Be₂⁷⁺ at a bond length of 2, lowest δu state: finding a lower bound with a short, complete proof

An electron moves around two fixed nuclei on the z axis: A, of charge 4, at z = −1, and B, of charge 4, at z = 1. Its distances are a from A and b from B. E is the lowest level with angular momentum 2 about the z axis that is odd in z. In atomic units, without the constant Coulomb energy between A and B,
  H = −∇²/2 + V, with V = −4/a − 4/b.
A large variational calculation gives a computed E, which guides the searches but is not used in the proofs. The task is to prove a lower bound without a basis set, and to find an upper bound.

Use the prolate spheroidal coordinates λ = (a + b)/2 and μ = (a − b)/2, and let p = λ² − μ², so that λ ≥ 1, −1 ≤ μ ≤ 1 and V = −8λ/p. The lowest state is unique and has no nodes beyond those that its symmetry forces, so it is χ times a function of λ and μ that is even in μ, where χ = (x + iy)²z. As ∇²χ = 0, ∇²(χf) = χΔf, where Δf = ∇²f + 2∇χ·∇f/χ. Then
  |∇λ|² = (λ² − 1)/p, |∇μ|² = (1 − μ²)/p, ∇λ·∇μ = 0, Δλ = 8λ/p − 2/(λp), Δμ = 2/(μp) − 8μ/p.

The local energy of φ = χ exp(−S) is
  W = Hφ/φ = V + ΔS/2 − |∇S|²/2.
For any state ψ of this form, integration by parts gives ⟨ψ|H − W|ψ⟩ = ∫|∇ψ − ψ∇φ/φ|²/2 ≥ 0, so E ≥ inf W (Barta's inequality). Here S must be finite inside the region. It may have cusps, but no kink across a surface, which would add a delta function to W. To be checked by hand, the proof must be short, so allow at most 25 terms in the numerator of W minus a constant, as one fraction in λ and μ. Limits are for ε → 0⁺. Proved bounds are rounded outwards, the window comes from the printed bounds, and its percentage is rounded up.

A beam search adds simple terms to S one at a time, within that limit, with constants sized from the variational calculation. At each step it keeps up to three forms of S, judged by their gap to the computed E and the length of the numerator, and in all it tries about 140. The steps below retrace the start of the winning form, and show in hindsight that all but the last fall short of the final bound. Each new term is compared with others that are picked afterwards, from those that do clearly worse, or from the best few of those that are too long for the search.

Start with S = αλ, for which
  W = −α/(λp) − α²(λ² − 1)/(2p) + 4(α − 2)λ/p.
A search over simple configurations finds a few that bound inf W from above.
  At λ = 1, μ = 1 − ε (at B), εW tends to C₁ = 3α/2 − 4, which must not be negative.
  At λ = 1/ε + 1, μ = 0 (far away, in the midplane), W tends to W₁ = −α²/2.
So inf W ≤ W₁ + 2C₁ = −α²/2 + 3α − 8 = −7/2 − (α − 3)²/2. Whatever the coefficients, that is at most −3.5.

Some candidates for a term βf, with all the coefficients optimized (computed):
  f | terms in the numerator | best β | inf W
  λ² | 7 | no gain (meaning under about 1% of what is left to gain)
  μ⁶ | 9 | −0.21 | −2.59
  ln(1 + λ) | 7 | 1.7 | −2.32
  ln(λ) | 6 | 0.62 | −2.30
Another candidate within the limit, ln(5 + λ + μ) + ln(5 + λ − μ), does better at this step. But the winning form has f = ln(λ), for which Δf = (7 − 1/λ²)/p, so that S = αλ + β ln(λ) and
  W = −β(λ² − 1)/(2λ²p) − β/(λ²p) − α/(λp) + 4β/p + 4(α − 2)λ/p − (β/λ + α)²(λ² − 1)/(2p).
A search over simple configurations finds a few that bound inf W from above.
  At λ = 2, μ = 1 (on the axis, 1.0 from B), W is W₁ = −α²/2 − αβ/2 − β²/8 + 5α/2 + 9β/8 − 16/3.
  At λ = 7, μ = 1 (on the axis, 6.0 from B), W is W₂ = −α²/2 − αβ/7 − β²/98 + 65α/112 + 57β/784 − 7/6.
So inf W ≤ 3W₁/4 + W₂/4 = −α²/2 − 23αβ/56 − 151β²/1568 + 905α/448 + 2703β/3136 − 103/24, which is concave. Whatever the coefficients, that is at most −2.22.

Some candidates for a term γf, with all the coefficients optimized (computed):
  f | terms in the numerator | best γ | inf W
  1/λ² | 9 | −0.061 | −2.29
  λ² | 8 | no gain
  μ² | 7 | −0.22 | −1.94
  μ²/(0.5 + μ²) | 26 | −0.30 | −2.18
  ln(5 + λ + μ) + ln(5 + λ − μ) | 22 | 13 | −2.07
  μ⁶ | 10 | −0.17 | −2.03
The winning form has f = μ², for which Δf = 6(1 − 3μ²)/p, so that S = αλ + β ln(λ) + γμ².
The winning form has one more term, 1/λ, which raises inf W to about −1.9325 (computed). But no short proof is found beyond this step, so stop here.
This step's optimum has α ≈ 1.85, β ≈ 0.388 and γ ≈ −0.219. To leave room to round the coefficients, aim for E ≥ −1.944.

Round the coefficients to fractions one at a time, optimizing the rest again. Repeat with larger denominators, and keep the shortest proof found. With S = 1.86λ + 0.39 ln(λ) − 0.22μ²,
  p(V + 1.944) = 1.944λ² − 8λ − 1.944μ²
  pΔS/2 = −0.195/λ² − 1.86/λ + 1.365 + 7.44λ + 1.98μ² − 0.66
  p|∇S|²/2 = 0.5(0.39/λ + 1.86)²(λ² − 1) + 0.0968μ²(1 − μ²)
The variables separate, as p(W + 1.944) = F + G with
  F = −0.11895/λ² − 1.1346/λ + 3.01875 − 1.2854λ + 0.2142λ²
  G = −0.66 − 0.0608μ² + 0.0968μ⁴
Numerically, F is lowest near λ = 2.56, at 0.6706, and G near μ = 0.56, at −0.6695. As p > 0, it is enough to prove F ≥ 0.67 and G ≥ −0.67.
Clearing the denominators of F,
  N = 20000λ²(F − 0.67) = −2379 − 22692λ + 46975λ² − 25708λ³ + 4284λ⁴
Put λ = 1 + v, with v ≥ 0. Then
  N = 480 + 11270v − 4445v² − 8572v³ + 4284v⁴
    Its terms come closest to cancelling near v = 1.6, so try simple squares, including some that are small there, and choose among them by linear programming:
    = (50 + 1295v + 486v²)(8 − 5v)²/7 + 637v²(3 − 2v)² + 160/7 + 10v/7 + 9v³/7 + 2v⁴/7
Clearing the denominators of G,
  M = 2500(0.67 + G) = 25 − 152μ² + 242μ⁴
Using the symmetry, take 0 ≤ μ ≤ 1. Then
  M = 25 − 152μ² + 242μ⁴
    Its terms come closest to cancelling near μ² = 0.32, so try simple squares, including some that are small there, and choose among them by linear programming:
    = 2(6 − 19μ²)²/3 + 1 + 4μ⁴/3
In the final forms, every term is a product of squares and of factors that are nonnegative in the allowed ranges, so W ≥ −1.944 everywhere, and E ≥ −1.944.

For an upper bound, try ψ = χP exp(−S), with S = αλ and P a polynomial. With the parameters optimized (computed), a constant polynomial gives −1.9274.
For one more term in it, seven candidates are tried. The best, and a few of those that do clearly worse, would give:
  λ²: −1.9277
  λμ²: −1.9306
  μ²: −1.9310
  μ⁴: −1.9304
  λ³: −1.9276
Keep μ².

Take S = 2λ and P = 4 + μ². By the variational principle E ≤ ⟨WP² + |∇P|²/2⟩/⟨P²⟩, where ⟨X⟩ is the mean of X with weight |χ|² exp(−2S). Here
  W = V + ΔS/2 − |∇S|²/2 = −2(1/λ − 1 + λ²)/p
  P² = 16 + 8μ² + μ⁴
  |∇P|²/2 = 2(μ² − μ⁴)/p
The volume element times |χ|² is proportional to λ²μ²(1 − μ²)²(λ² − 1)²(λ² − μ²), with μ from 0 to 1 and λ from 1 to ∞. Every integrand is then a polynomial times exp(−kλ), and the integrals Aₙ of λⁿ exp(−kλ) obey Aₙ = A₀ + nAₙ₋₁/k. This gives ⟨1/(λp)⟩ ≈ 0.1033, ⟨1/p⟩ ≈ 0.2094, ⟨μ²/(λp)⟩ ≈ 0.03442, ⟨λ²/p⟩ ≈ 1.070, ⟨μ²/p⟩ ≈ 0.06979, ⟨μ⁴/(λp)⟩ ≈ 0.01564, ⟨μ²⟩ ≈ 0.3249, ⟨λ²μ²/p⟩ ≈ 0.3566, ⟨μ⁴⟩ ≈ 0.1450 and ⟨λ²μ⁴/p⟩ ≈ 0.1621.
With the exact means, ⟨P²⟩ ≈ 18.7440 and ⟨WP² + |∇P|²/2⟩ ≈ −36.1932, which proves E ≤ −1.9309.

Together, −1.944 ≤ E ≤ −1.9309, a window of 0.0131. The continuum for this symmetry starts at 0, so the state is bound, and the window is at most 0.68% of its binding energy.